Gap of an XYZ ferromagnet at its factorizing field on the anisotropic triangular lattice

Spins ½ sit on the anisotropic triangular lattice (each site has 4 slanted bonds and 2 horizontal bonds). H sums a term h over the bonds: P + Q on slanted bonds and 2P + 2Q on horizontal bonds, where P projects on |↑↑⟩ − 2|↓↓⟩ and Q on the singlet. Bound the least nonzero level Δ in the limit of large tori.

All bounds are rounded outwards (lower ones down, upper ones up). The percentage width comes from the printed bounds.

In Pauli matrices, h = 1/2 − (9/20)XX′ − (1/20)YY′ − (3/20)(Z + Z′) on slanted bonds and h = 1 − (9/10)XX′ − (1/10)YY′ − (3/10)(Z + Z′) on horizontal bonds. The two uniform products of |↑⟩ ± (√2/2)|↓⟩ have zero energy, and overlap by 1/3 per site. This H also governs the second moments of a random circuit of Haar gates on sites of dimension 3.

Upper bounds. Call one ground state's spin 0 and the orthogonal spin 1. Then h on slanted bonds gives 01 the energy 9/10 and 11 the energy 1/5, with amplitude −1/10 for 01 ↔ 10 and −√2/5 for 01 ↔ 11; h on horizontal bonds gives 01 the energy 9/5 and 11 the energy 2/5, with amplitude −1/5 for 01 ↔ 10 and −2√2/5 for 01 ↔ 11. Waves of a few flips become orthogonal to both ground states on large tori. One flip spread evenly over all sites costs 4 × 4/5 + 2 × 8/5 = 32/5. The normalized uniform waves of one flip, two on slanted bonds and two on horizontal bonds have the matrix [[32/5,−4/5,−4√2/5], [−4/5,62/5,−√2/5], [−4√2/5,−√2/5,56/5]], whose lowest level gives Δ ≤ 6.04. Bloch waves of all configurations within 1, 2 moves of one flip (4, 21 per cell, 0.02 s) give 6.04, 6.00, and 91.7% of the best one's weight is on single flips. Allowing up to 5 moves gains nothing in the first 3 digits.

Lower bounds come from H² ≥ γH. In H², products of disjoint bonds are ≥ 0, and adjacent ones obey {h,h′} ≥ −c(h + h′), with c set by the worse parity sector of three spins:
horizontal then horizontal, on ↑↑↑, ↓↓↑, ↓↑↓, ↑↓↓: h + h′ = [[4,−4,0,−4], [−4,13,−5,0], [0,−5,10,−5], [−4,0,−5,13]]/5, {h,h′} = [[8,−28,40,−28], [−28,80,−65,41], [40,−65,50,−65], [−28,41,−65,80]]/25, c = 3/5
horizontal then slanted, on ↑↑↑, ↓↓↑, ↓↑↓, ↑↓↓: h + h′ = [[6,−8,0,−4], [−8,21,−5,0], [0,−5,15,−10], [−4,0,−10,18]]/10, {h,h′} = [[8,−28,40,−28], [−28,80,−65,41], [40,−65,50,−65], [−28,41,−65,80]]/50, c = 3√2/10 ≤ 0.425
slanted then slanted, on ↑↑↑, ↓↓↑, ↓↑↓, ↑↓↓: h + h′ = [[4,−4,0,−4], [−4,13,−5,0], [0,−5,10,−5], [−4,0,−5,13]]/10, {h,h′} = [[8,−28,40,−28], [−28,80,−65,41], [40,−65,50,−65], [−28,41,−65,80]]/100, c = 3/10
Also h² = h on slanted bonds and h² = 2h on horizontal bonds. So the weakest bonds, the horizontal ones, are left with γ = 2 − 8 × 0.425 − 2 × 3/5 ≈ −2.6, which proves nothing.

Knabe's argument squares the star of bonds at each site, which counts each adjacent pair once and each h² twice. The star of 6 has gap ≥ 0.864. Then the weakest bonds, the horizontal ones, are left with γ = 0.864 + 0.864 − 2 ≈ −0.27, which proves nothing.
The triangles of bonds have gap (47 − √193)/20 ≥ 1.655. Square each instead, correct the count of h², and pay c for the adjacent pairs left over. Then the weakest bonds, the horizontal ones, are left with γ = 2 × 1.655 − 2 − 4 × 0.425 − 2 × 3/5 ≈ −1.6, which proves nothing.

A semidefinite program instead splits H² − γH, sharing out its nearby products and each P and Q among clusters so that every cluster's operator is ≥ 0:
clusters added | shapes so far | unknown weights | Δ ≥ | seconds
three connected sites | 5 | 14 | 0.156 | 0.03
a site with its neighbours and all their mutual bonds | 6 | 43 | 4.12 | 0.2
all connected sets of 4 | 22 | 183 | 4.12 | 0.3
all connected sets of 5 | 77 | 1054 | 5.04 | 2
Without the products of disjoint bonds, the last row would give 1.79.

So 5.04 ≤ Δ ≤ 6.00, a width of 16% of the upper bound.